Bounds from closed walks for the Hubbard model on a two-dimensional net with four-rings, 12-rings and five sites per cell at n = 1

Spin-½ electrons move on an infinite two-dimensional lattice with sites A, B, C, D and E in each cell. Each cell's bonds, with the far end's cell offset in brackets, are of four types:
  α: A–C, B–E, with t = 1
  β: C–D, D–E(1,1), with t = 1
  γ: A–B(1,0), B–A(1,0), with t = 1
  δ: A–B, with t = 2
Coordination numbers are 4 for A and B, and 2 for C, D and E.

  H = −Σ_bonds t T_ij + Σ_sites U d_i,

with T_ij = Σ_σ (c†_iσ c_jσ + h.c.), n_i = n_i↑ + n_i↓ and d_i = n_i↑ n_i↓. Here U = 6. There is n = 1 electron per site, and e is the ground-state energy per site. What do closed walks prove about e and ⟨d⟩?

Bounds are rounded outwards (lower ones down, upper ones up). Gaps come from the printed bounds, as does the percentage after “at least”, which is rounded down.

The Langer–Mattis bound. The lattice is bipartite, so averaging over particle–hole conjugation makes every ⟨n_iσ⟩ = ½. Then b_iσ = (2n_i,−σ − 1)c_iσ has {b, b†} = 1 and ⟨{c, b†}⟩ = 0, so c and b obey Pauli's principle as two orbitals would. Since d = (c†b + b†c)/4 + n_σ/2, H is quadratic in them apart from U/4 per site, and a level ε of the hopping matrix gives the block [[ε, 0.75], [0.75, 0]] for each spin. Filling the negative levels gives
  e ≥ 1.5 − avg √(ε² + 2.25),
where avg is the mean over that matrix's spectrum. The Fermi sea in a staggered magnetic field ±Δ has ⟨d_i⟩ = ¼ − m_i², m_i being its staggered shift of ⟨n_i↑⟩. With |U|m² ≥ 2Δm − Δ²/|U|,
  e ≤ 1.5 + Δ²/6 − avg √(ε² + Δ²).

At wave vector k the levels solve ε⁵ − (10 + 8 cos k₁ + 2 cos 2k₁)ε³ + (15 + 16 cos k₁ + 4 cos 2k₁)ε + 2 cos k₂ + 4 cos(k₁ + k₂) + 2 cos(2k₁ + k₂) = 0. Let w count the walks of j steps to each site, weighted by the product of their t. Then Σw², averaged over the start, is M_2j = avg ε^2j.
  From A (and likewise B), by j:
    1: 2 on B; 1 on B(−1,0), C, B(1,0). Σw² = 7.
    2: 7 on A; 4 on A(−1,0), A(1,0); 2 on E; 1 on A(−2,0), E(−1,0), D, E(1,0), A(2,0). Σw² = 90.
    3: 24 on B; 17 on B(−1,0), B(1,0); 8 on C; 6 on B(−2,0), B(2,0); 4 on C(−1,0), C(1,0); 2 on D(−1,−1); 1 on B(−3,0), D(−2,−1), C(−2,0), D(0,−1), E(1,1), C(2,0), B(3,0). Σw² = 1333.
    4: 90 on A; 68 on A(−1,0), A(1,0); 31 on A(−2,0), A(2,0); 26 on E; 18 on E(−1,0), E(1,0); 9 on D; 8 on A(−3,0), A(3,0); 6 on E(−2,0), E(2,0); 4 on D(−1,0), D(1,0); 2 on C(−1,−1); 1 on 9 sites. Σw² = 20920.
  From C (and likewise E), by j:
    1: 1 on A, D. Σw² = 2.
    2: 2 on B, C; 1 on B(−1,0), B(1,0), E(1,1). Σw² = 11.
    3: 8 on A; 4 on A(−1,0), A(1,0); 3 on D; 2 on E; 1 on A(−2,0), E(−1,0), E(1,0), B(1,1), A(2,0). Σw² = 114.
    4: 26 on B; 18 on B(−1,0), B(1,0); 11 on C; 6 on B(−2,0), B(2,0); 4 on C(−1,0), C(1,0), E(1,1); 2 on D(−1,−1), A(1,1); 1 on B(−3,0), D(−2,−1), C(−2,0), D(0,−1), A(0,1), C(2,0), A(2,1), B(3,0). Σw² = 1581.
    5: 99 on A; 72 on A(−1,0), A(1,0); 32 on A(−2,0), A(2,0); 28 on E; 19 on E(−1,0), E(1,0); 15 on D; 10 on B(1,1); 8 on A(−3,0), A(3,0); 6 on E(−2,0), E(2,0); 4 on 4 sites; 2 on C(−1,−1), C(1,1); 1 on 12 sites. Σw² = 24332.
  From D, by j:
    1: 1 on C, E(1,1). Σw² = 2.
    2: 2 on D; 1 on A, B(1,1). Σw² = 6.
    3: 3 on C, E(1,1); 2 on B, A(1,1); 1 on B(−1,0), A(0,1), B(1,0), A(2,1). Σw² = 30.
    4: 9 on A, B(1,1); 6 on D; 4 on A(−1,0), B(0,1), A(1,0), B(2,1); 2 on E, C(1,1); 1 on A(−2,0), E(−1,0), B(−1,1), C(0,1), E(1,0), A(2,0), C(2,1), B(3,1). Σw² = 278.
    5: 28 on B, A(1,1); 19 on 4 sites; 15 on C, E(1,1); 6 on 4 sites; 4 on 4 sites; 2 on D(−1,−1), D(1,1); 1 on 12 sites. Σw² = 3690.
    6: 109 on A, B(1,1); 76 on 4 sites; 33 on 4 sites; 30 on 3 sites including the start; 20 on 4 sites; 8 on 6 sites; 6 on 4 sites; 2 on 4 sites; 1 on 12 sites. Σw² = 56078.
Carried on to j = 6, this gives M_2 = (2 × 7 + 2 × 2 + 2)/5 = 4, M_4 = (2 × 90 + 2 × 11 + 6)/5 = 41.6, M_6 = (2 × 1333 + 2 × 114 + 30)/5 = 584.8, M_8 = (2 × 20920 + 2 × 1581 + 278)/5 = 9056, M_10 = 145976 and M_12 = 2405763.2.

In x = ε², the square root has negative even derivatives and positive odd ones. So Gauss's quadrature overestimates its mean, and Radau's, with an extra node at x = 0, underestimates it.
  One Gauss node, at M_2: e ≥ 1.5 − √(4 + 2.25) ≥ −1.0000.
  One Radau node, at M_4/M_2 = 10.4 with weight M_2²/M_4 = 5/13, and Δ = 2.6: 1.5 + 169/150 − (8/13) × 2.6 − (5/13)√(10.4 + 6.76) gives e ≤ −0.5665.
More nodes are zeros of the orthogonal polynomials P_(j+1) = εP_j − a_j P_(j−1), with a_j = 4, 6.4, 5.94375, 32481/10144, ≈4.8185, ≈5.2108. Numbers marked ≈ are rounded from exact fractions, which the later steps use. An equation with ≈ has rounded coefficients, and the nodes solve the exact one. Each sum is of weight × square root, and its bound is certified from unrounded values.
  Gauss, to M_6: 160x² − 2615x + 3804 = 0 at 1.61409 and 14.72966; 0.81809 × 1.96573 + 0.18191 × 4.12064 ≈ 2.35773, so e ≥ −0.8578.
  Radau, to M_8, Δ = 2.5: 317x² − 6196x + 18093 = 0 at 3.57341 and 15.97233; 0.35905 × 2.50000 + 0.50307 × 3.13423 + 0.13788 × 4.71406 ≈ 3.12434, so e ≤ −0.5826.
  Gauss, to M_10: x³ − 24.364x² + 135.83x − 114.56 ≈ 0 at 1.023392, 6.745219 and 16.595622; 0.675383 × 1.809252 + 0.210996 × 2.999203 + 0.113621 × 4.341154 ≈ 2.348004, so e ≥ −0.8481.
  Radau, to M_12, Δ = 2.5: x³ − 29.575x² + 237.68x − 411.97 ≈ 0 at 2.38301, 10.13578 and 17.05629; 0.25920 × 2.50000 + 0.53534 × 2.93820 + 0.11271 × 4.04794 + 0.09275 × 4.82766 ≈ 3.12494, so e ≤ −0.5832.
Walks of 16 steps give −0.8463 ≤ e ≤ −0.5832, and of 24 or 32 steps give −0.8459 ≤ e ≤ −0.5832, in <0.1 s. By Radau's rule the lower formula is at most −0.8458.

Anderson's bound instead spreads one cell of H − μN over equivalent terms of an operator h on the sites A00 B00 C00 D00 A10 B10, numbered from 1, and takes its lowest level over all particle numbers. Sites are named by position, so B10 is site B of cell (1,0). The best weights, at μ = 3, round to
  h = −2 T_13 − 2 T_34 − 1.3 T_16 − 0.7 T_25 − 1.3 T_12 − 0.7 T_56 + 9.73 d_1 + 2.27 d_5 + 12 d_3 + 6 d_4 − 4.86 n_1 − 1.14 n_5 − 6 n_3 − 3 n_4.
With 0, 1, 2, … electrons the lowest levels are about 0.00, −8.16, −13.93, −16.79, −18.86, −19.567, −19.567, −19.567, −18.87, −16.80, −13.94, −8.17, 0.00. The proved minimum gives e ≥ [−19.5667 + 3 × 5]/5 ≥ −0.9134.
Below, U varies, and the best bounds' gap is relative to |upper bound|.
U | Langer–Mattis | cluster | upper bound | gap
1.5 | −1.3365 | −1.5260 | −1.2518 | 6.8%
3 | −1.1267 | −1.2677 | −0.9396 | 20%
6 | −0.8459 | −0.9134 | −0.5832 | 45%
12 | −0.5503 | −0.5618 | −0.3200 | 72%
24 | −0.3130 | −0.3051 | −0.1648 | 85%
The cluster is better at U = 24. At large U the two formulas tend to −8/|U| and −4/|U|.

At U = 6, a matrix-product state of bond dimension 120 on independent strips improves the upper bound to −0.6737, so at least 34% of the gap between the two 32-step bounds lies on the upper side. Thus −0.8459 ≤ e ≤ −0.6737. The lower bound comes from walks of 32 steps, by a separate certificate that is not shown. Since e is concave in U with slope ⟨d⟩, the chord to U = 12 gives ⟨d⟩ ≥ (−0.5503 + 0.6737)/6 ≥ 0.020, and that to U = 1.5 gives ⟨d⟩ ≤ (−0.6737 + 1.3365)/4.5 ≤ 0.148. Uncertified, the lower formula's slope is 0.072, and the best trial state has 0.075.